A Landau-level droplet of five bosons at L = 9 with Gaussian repulsion: bounds from smaller clusters

Five bosons in the plane are restricted to one Landau level, with orbitals of angular momentum 0, 1, 2, … and total angular momentum L = 9, which leaves 23 states. A pair of relative angular momentum m (even) has the energy V_m = (9/10)^m, as for a Gaussian potential in the lowest level. Bound the least interaction energy E.

Bounds are rounded outwards (lower ones down, upper ones up), the certificate's constant down, and the first term of each S(x) up. Gaps come from the printed numbers.

The energy is Σ V_m n_m, where n_m ≥ 0 is the mean number of pairs with that m, so conditions on the n_m bound it from below. The m of the 10 pairs sum to 5/2 times the part of L that isn't in the centre of mass, so Σ m n_m ≤ 5·9/2 = 22.5, a mean m ≤ 9/4. The optimum, on the convex hull of V_m, is n₂ = 8.75 and n₄ = 1.25, with V₂ = 0.81 and V₄ = 0.6561, so E ≥ 8.75·0.81 + 1.25·0.6561 → 7.907.

The guiding-centre structure factor at wave number √x is a mean square. Averaged over directions, that says S(x) = 2.5 exp(x/2) + Σ n_m L_m(x) ≥ 0, with Laguerre's L_m. With the first term rounded up, that optimum has S(1.5) ≈ 5.3 + 8.75·(−0.875) + 1.25·(−0.289) ≈ −2.7. Imposing it at 19 points up to x = 5 gives 7.948, at n₀ ≈ 1.14, n₂ ≈ 6.47 and n₄ ≈ 2.39 (rounded afterwards). The rounded certificate is V_m ≥ 0.9801 − 0.0783 m + 0.0199 L_m(1.2) for m = 0, 2, …, 8, so E ≥ 10·0.9801 − 0.0783·22.5 − 0.0199·4.56 ≥ 7.948.

Clusters give another bound. Let e_k(M) be the least energy of k particles with angular momentum M. Any k of the five have the same energy per pair as the whole, and a mean internal M ≤ 9(k − 1)/4, so the lower convex hull of e_k over all M ≤ 9 bounds that energy. Only M near the mean are listed, but the hull also takes in the others, bounded by diagonalization or by the hull for k − 1.
k = 3, mean M ≤ 9/2: for M = 0 to 9, e₃ ≥ 3, 3, 2.715, 2.5725, 2.4706, 2.3484, 2.2052, 2.1562, 2.0283, 1.8906. The one internal state at M = 3 has (3 V₀ + 9 V₂)/4. The hull rests on M = 3 and 6, so E ≥ (10/3)·[(1/2)·2.5725 + (1/2)·2.2052] ≥ 7.962.
k = 4, mean M ≤ 27/4: for M = 2 to 9, e₄ ≥ 5.62, 5.43, 5.24, 5.1221, 4.9162, 4.7583, 4.5919, 4.4695. The hull rests on M = 4 and 8, so E ≥ (10/6)·[(5/16)·5.24 + (11/16)·4.5919] ≥ 7.990.

From above, the best single configuration, in the orbitals 0² 3³ (exponents are occupations), has n₀, n₂, …, n₈ ≈ 3.44, 5.06, 0.56, 0.94, 0 and, from all its unrounded n_m, E ≤ 8.406. Diagonalization gives 2.57, 3.99, 3.08, 0.37, 0.0001 and E ≤ 8.012.
bound | largest matrix | E ≥ | gap/8.012 | time
pairs | 1 | 7.907 | 1.3% | –
pairs and S(x) | 1 | 7.948 | 0.80% | 1 ms
k = 3 | 12 | 7.962 | 0.62% | 10 ms
k = 4 | 18 | 7.990 | 0.27% | 8 ms

For L = 6 to 11, the best of these methods, rerun at each L, put E in [8.598, 8.630], [8.396, 8.423], [8.193, 8.198], [7.990, 8.012], [7.788, 7.799], [7.596, 7.646]. So it falls strictly on reaching L = 7, 8, 9, 10 and 11, where the lowest state can't be a centre-of-mass excitation.